Order of two Bloch levels at Γ in an orthorhombic lattice with space group Pba2

A particle in the infinite continuum has H = −∇² + V, with

V = −0.4 C₁ − 0.5 C₂ + 0.8 C₃ + 0.4 C₄
C₁ = cos z
C₂ = cos x cos y cos z
C₃ = cos x cos y sin z
C₄ = sin 2x sin y

The coordinates are the phases bᵢ·r of the cell's reciprocal basis, so ∇² = ∂x² + 0.75∂y² + 1.25∂z², with energies in units of ħ²b₁²/2m. Reciprocal vectors G = (h, j, l) have integer entries, and |G|² = h² + 0.75j² + 1.25l².

At Bloch vector k = (0, 0, 0), sector A is odd under (x, y, z) → (−x + π, y + π, z) and (x + π, −y + π, z). Sector B is even under (x + π, −y + π, z), and odd under (−x + π, y + π, z). Bound their lowest levels, E_A and E_B, and Δ = E_B − E_A.

Bounds are rounded outwards (lower ones down, upper ones up). Percentages, and bounds on Δ for this V, come from the printed numbers.

Term by term V ≥ −(0.4×1 + 0.5×1 + 0.8×1 + 0.4×1) = −2.1, and subdividing the cell proves V ≥ v = −1.21.

Sector A has symmetrized waves of kinetic energy 0.75, 1, 1.75, …, of which 15 are needed.

function | kinetic energy t | mean square
f₁ = cos y | 0.75 | 1/2
f₂ = cos x | 1 | 1/2
f₃ = cos y cos z | 2 | 1/4
f₄ = cos x cos z | 2.25 | 1/4
f₅ = cos x sin z | 2.25 | 1/4
f₆ = cos x cos 2y | 4 | 1/4
f₇ = cos x cos 2y cos z | 5.25 | 1/8
f₈ = cos x cos 2y sin z | 5.25 | 1/8
f₉ = cos y cos 2z | 5.75 | 1/4
f₁₀ = cos x cos 2z | 6 | 1/4
f₁₁ = cos x sin 2z | 6 | 1/4
f₁₂ = sin 2x sin 2y | 7 | 1/4
f₁₃ = sin 2x sin 2y cos z | 8.25 | 1/8
f₁₄ = cos x cos 2y cos 2z | 9 | 1/8
f₁₅ = cos x cos 2y sin 2z | 9 | 1/8

C₁f₁ = f₃
C₂f₁ = (1/2) f₄ + (1/2) f₇
C₃f₁ = (1/2) f₅ + (1/2) f₈
C₄f₁ = (1/2) f₁₂
Vf₁ = −0.4 f₃ − 0.25 f₄ + 0.4 f₅ − 0.25 f₇ + 0.4 f₈ + 0.2 f₁₂
C₁f₃ = (1/2) f₁ + (1/2) f₉
C₂f₃ = (1/4) f₂ + (1/4) f₆ + (1/4) f₁₀ + (1/4) f₁₄
C₃f₃ = (1/4) f₁₁ + (1/4) f₁₅
C₄f₃ = (1/2) f₁₃
Vf₃ = −0.2 f₁ − 0.125 f₂ − 0.125 f₆ − 0.2 f₉ − 0.125 f₁₀ + 0.2 f₁₁ + 0.2 f₁₃ − 0.125 f₁₄ + 0.2 f₁₅

So f₁ has energy θ = 0.75, and squared couplings (after normalization) w₃ = 0.4²/2 = 0.08, w₄ = 0.25²/2 = 0.03125, w₅ = 0.4²/2 = 0.08, w₇ = 0.25²/4 = 0.015625, w₈ = 0.4²/4 = 0.04 and w₁₂ = 0.2²/2 = 0.02. Orthogonal to f₁ and f₃, H ≥ t + v ≥ 1 − 1.21 = −0.21. So E = −0.225 is a lower bound if the Schur complement of H − E on f₁ and f₃ is nonnegative. Each other function lowers that by at most the product of its couplings over t + v − E, which leaves 1/2 × [[a, b], [b, c]], with
a = 0.975 − 0.11125/1.265 − 0.055625/4.265 − 0.02/6.015 ≥ 0.8706
c = 1.1125 − 0.015625/0.015 − 0.0078125/3.015 − 0.02/4.765 − 0.0278125/5.015 − 0.01/7.265 − (89/6400)/8.015 ≥ 0.0553
b = −0.2
As a > 0 and ac ≥ b², E_A ≥ −0.225. From above, f₁ + u f₃ has energy (0.75 − 0.4 u + u²)/(1 + 0.5 u²), and u = 0.31 gives E_A ≤ 0.689.

Sector B starts at t = 0.75, 1.75, 2, …, of which twelve are needed.

function | t | mean square
g₁ = sin y | 0.75 | 1/2
g₂ = sin y cos z | 2 | 1/4
g₃ = sin 2x | 4 | 1/2
g₄ = cos x sin 2y | 4 | 1/4
g₅ = sin 2x cos z | 5.25 | 1/4
g₆ = cos x sin 2y sin z | 5.25 | 1/8
g₇ = cos x sin 2y cos z | 5.25 | 1/8
g₈ = sin y cos 2z | 5.75 | 1/4
g₉ = sin 2x cos 2y | 7 | 1/4
g₁₀ = sin 2x cos 2y cos z | 8.25 | 1/8
g₁₁ = cos x sin 2y sin 2z | 9 | 1/8
g₁₂ = cos x sin 2y cos 2z | 9 | 1/8

C₁g₁ = g₂
C₂g₁ = (1/2) g₇
C₃g₁ = (1/2) g₆
C₄g₁ = (1/2) g₃ − (1/2) g₉
Vg₁ = −0.4 g₂ + 0.2 g₃ + 0.4 g₆ − 0.25 g₇ − 0.2 g₉
C₁g₂ = (1/2) g₁ + (1/2) g₈
C₂g₂ = (1/4) g₄ + (1/4) g₁₂
C₃g₂ = (1/4) g₁₁
C₄g₂ = (1/2) g₅ − (1/2) g₁₀
Vg₂ = −0.2 g₁ − 0.125 g₄ + 0.2 g₅ − 0.2 g₈ − 0.2 g₁₀ + 0.2 g₁₁ − 0.125 g₁₂

Here θ = 0.75, and w₂ = 0.4²/2 = 0.08, w₃ = 0.2² = 0.04, w₆ = 0.4²/4 = 0.04, w₇ = 0.25²/4 = 0.015625 and w₉ = 0.2²/2 = 0.02. Keeping g₁ and g₂, with E = 0.539 below 1.75 − 1.21:
a = 0.211 − 0.04/2.251 − 0.055625/3.501 − 0.02/5.251 ≥ 0.1735
c = 0.7305 − 0.0078125/2.251 − 0.02/3.501 − 0.02/4.001 − 0.01/6.501 − (89/6400)/7.251 ≥ 0.7128
b = −0.2
As a > 0 and ac ≥ b², E_B ≥ 0.539. From above, g₁ + u g₂ has energy (0.75 − 0.4 u + u²)/(1 + 0.5 u²), and u = 0.31 gives E_B ≤ 0.689.

So far −0.15 ≤ Δ ≤ 0.914, which leaves the order open. Now let P project on a sector's n functions of least kinetic energy, listed above or not. Ritz's upper bound ignores the rest. Schur's lower bound keeps the couplings to them, but lowers V to −1.21 among them. Aronszajn's lowers W = V + 1.21 ≥ 0 to WP(PWP)⁻¹PW, and also bounds the second level, which Temple's inequality needs.

sector | n | Ritz (upper) | Schur | Aronszajn | Temple | (upper − best lower)/splitting | time
A | 1 | 0.75 | −0.22 | −0.22 | no bound | 1334% | 4 ms
A | 3 | 0.75 | 0.31 | 0.41 | no bound | 468% | 5 ms
A | 7 | 0.608 | 0.582 | 0.583 | 0.193 | 34% | 4 ms
A | 19 | 0.5919 | 0.5874 | 0.5875 | 0.4874 | 6.1% | 6 ms
A | 43 | 0.588199 | 0.588170 | 0.588171 | 0.586792 | 0.039% | 11 ms
A | 95 | 0.58817350 | 0.58817279 | 0.58817280 | 0.58811666 | 0.00096% | 26 ms
B | 1 | 0.75 | 0.46 | 0.50 | no bound | 344% | 4 ms
B | 4 | 0.689 | 0.650 | 0.651 | 0.545 | 52% | 5 ms
B | 9 | 0.678 | 0.655 | 0.656 | 0.595 | 30% | 4 ms
B | 20 | 0.6644 | 0.6601 | 0.6602 | 0.6420 | 5.8% | 7 ms
B | 47 | 0.660905 | 0.660886 | 0.660886 | 0.660648 | 0.026% | 11 ms
B | 108 | 0.66088832 | 0.66088803 | 0.66088803 | 0.66088254 | 0.00040% | 31 ms

Hence 0.07271453 ≤ Δ ≤ 0.07271552, and A is lower. Among all the levels at this k (uncertified), E_A is band 2 and E_B is band 3.

First-order perturbation theory gives Δ = 0, missing the splitting. Second order gives 0.75 − 0.08/1.25 − 0.11125/1.5 − 0.055625/4.5 − 0.02/6.25 ≈ 0.5963 for A, which is provably too high, by about 11% of |Δ|. For B it gives 0.75 − 0.08/1.25 − 0.04/3.25 − 0.055625/4.5 − 0.02/6.25 ≈ 0.6581, which is provably too low, by about 3.8% of |Δ|.

With λV in place of V, the two unrounded second-order sums predict Δ ≈ 0.06186 λ².

λ | predicted | certified Δ
−1 | 0.0619 | [0.0727, 0.0728]
0.25 | 0.00387 | [0.00391, 0.00392]
0.5 | 0.0155 | [0.0162, 0.0163]
1 | 0.0619 | [0.0727, 0.0728]
2 | 0.247 | [0.298, 0.299]
4 | 0.990 | [0.815, 0.816]